Ground-state bootstrap of two coupled Kerr oscillators with three-photon driving

Bosonic modes a and b have, with no cut-off on the number of quanta,
  H = a†²a² − 4a†a + 0.5(a†³ + a³) + b†²b² − b†b − 0.5(a†b + b†a).
Bound its lowest eigenvalue E₀ on both sides.

Bounds, including derived ones, are rounded outwards (lower ones down, upper ones up). Widths, growth factors and percentages come from the printed numbers.

H conserves a†a + b†b modulo 3. Means are taken in a ground state, averaged over all phase rotations that fix H and complex conjugation, so they are real. The equations of motion are
  [a, H] = 2a†a² + 1.5a†² − 4a − 0.5b
  [b, H] = 2b†b² − 0.5a − b
Stationarity, ⟨[O, H]⟩ = 0, gives
  O = a†b: −2⟨a†b†a²⟩ + 2⟨b†²ab⟩ − 1.5⟨a²b⟩ − 0.5⟨a†a⟩ + 3⟨b†a⟩ + 0.5⟨b†b⟩ = 0
  O = a³: 6⟨a†a⁴⟩ + 4.5⟨a†²a²⟩ − 6⟨a³⟩ − 1.5⟨a²b⟩ + 9⟨a†a⟩ + 3 = 0
No operator lowers the ground energy, so ⟨O†[H, O]⟩ ≥ 0:
  O = a: −2⟨a†²a²⟩ − 1.5⟨a³⟩ + 4⟨a†a⟩ + 0.5⟨b†a⟩ ≥ 0
  O = a†: 2⟨a†²a²⟩ + 1.5⟨a³⟩ − 0.5⟨b†a⟩ − 4 ≥ 0
  O = b: −2⟨b†²b²⟩ + 0.5⟨b†a⟩ + ⟨b†b⟩ ≥ 0
  O = b†: 2⟨b†²b²⟩ − 0.5⟨b†a⟩ + 3⟨b†b⟩ − 1 ≥ 0
  O = a†a: −4.5⟨a³⟩ + 0.5⟨b†a⟩ ≥ 0
  O = a†b: 2⟨a†²b†a²b⟩ − 2⟨a†b†²ab²⟩ + 1.5⟨b†a³b⟩ + 0.5⟨a†b†a²⟩ + ⟨a†b†ab⟩ − 0.5⟨b†²ab⟩ − 2⟨b†²b²⟩ + 0.5⟨b†a⟩ − 3⟨b†b⟩ ≥ 0

For a short certificate, H equals −14.4 + Σ v†Gv, where the positive pivots of G's Gaussian elimination show that it is a sum of squares:
  v = (b†b, b†a, a†b, a†a, 1), G = [1, −0.121, 0.121, −0.0622, −1.0484; −0.121, 0.0469, 0, 0.1076, −0.377; 0.121, 0, 0.048, −0.0402, −0.0808; −0.0622, 0.1076, −0.0402, 0.635, −2.68745; −1.0484, −0.377, −0.0808, −2.68745, 13.6582], pivots ≈ 1.0, 0.032, 0.027, 0.092, 0.25
    v†Gv = 0.635a†²a² + 0.0674(a†²ab + a†b†a²) − 0.0295a†b†ab + b†²b² − 4.693a†a − 0.619(a†b + b†a) − 1.0488b†b + 13.6582
  v = (ab, a², b†, a†), G = [0.0295, −0.0674, 0, −0.0863; −0.0674, 0.365, 0.0863, 0.5; 0, 0.0863, 0.0488, 0.119; −0.0863, 0.5, 0.119, 0.693], pivots ≈ 0.030, 0.21, 0.014, 0.0042
    v†Gv = 0.365a†²a² − 0.0674(a†²ab + a†b†a²) + 0.0295a†b†ab + 0.5(a†³ + a³) + 0.693a†a + 0.119(a†b + b†a) + 0.0488b†b + 0.7418
So E₀ ≥ −14.4. With squares only, the optimum has ⟨(a†a + b†b − 5)(a†a + b†b − 6)⟩ = −0.18, which no whole number of quanta allows. Imposing the sign of such products, near the mean numbers that diagonalization gives for the Kerr modes and their total, closes 0.81% of its distance from the best upper bound found below.

By themselves, squares O†O with O above degree 2 add nothing, since their leading terms can't cancel. They count in the rows that impose both ⟨O†O⟩ ≥ 0 and ⟨O†[H, O]⟩ ≥ 0, which do not use the products. The table has the least and greatest ⟨H⟩ that the constraints allow, for all O up to a degree, from exactly checked semidefinite duals. The width between them is relative to 0.837, the best upper bound's gain over the best coherent state, whose energy is about −10.171.

constraints | free moments | lower | upper | width | seconds
squares only | 13 | −13.853 | none | — | 0.04
squares and such products | 13 | −13.830 | none | — | 0.08
both, degree 2 | 21 | −13.853 | −2.982 | 13 | 0.09
both, degree 3 | 52 | −11.482 | −6.163 | 6.4 | 0.3
both, degree 4 | 93 | −11.031 | −9.976 | 1.3 | 3
both, degree 5 | 145 | −11.007580493 | −10.902 | 0.13 | 15

A trial state with 30 oscillator states a mode gives E₀ ≤ −11.007580455. With constraints left out at degree 4, each bound's distance from the opposite end of the best interval, [−11.007580493, −11.007580455], grows by the factor in brackets:

restriction | lower | upper
O above degree 2 only annihilates | −12.664 (×71) | −3.236 (×7.5)
O above degree 2 has at most one creation operator | −12.369 (×58) | −6.982 (×3.9)
no O above degree 2 mixes modes | −11.176 (×7.2) | −8.167 (×2.8)
⟨O†[H, O]⟩ ≥ 0 only to degree 3, stationarity kept | −11.057 (×2.1) | −8.323 (×2.6)
⟨O†O⟩ only to degree 3 | −11.306 (×13) | −8.810 (×2.1)

With ⟨H⟩ at most the trial state's energy, the constraints bound other means, beside uncertified values.

mean of | certified at degree 4 | an optimum with squares only
a†a | [3.46, 3.63] | 4.13
b†b | [1.18, 1.34] | 1.26
a†²a² | [11.01, 11.93] | 13.25
a†b + b†a | [3.47, 3.82] | 3.53
a†b†ab | [4.01, 4.66] | 4.97

The best coherent state, rounded to a = 0.9 + 1.6i and b = 0.5 + 0.9i, gives E₀ ≤ −10.132. The ratio ⟨a†²a²⟩/⟨a†a⟩² is in [0.835, 0.997], so the number distribution is narrower than Poisson's.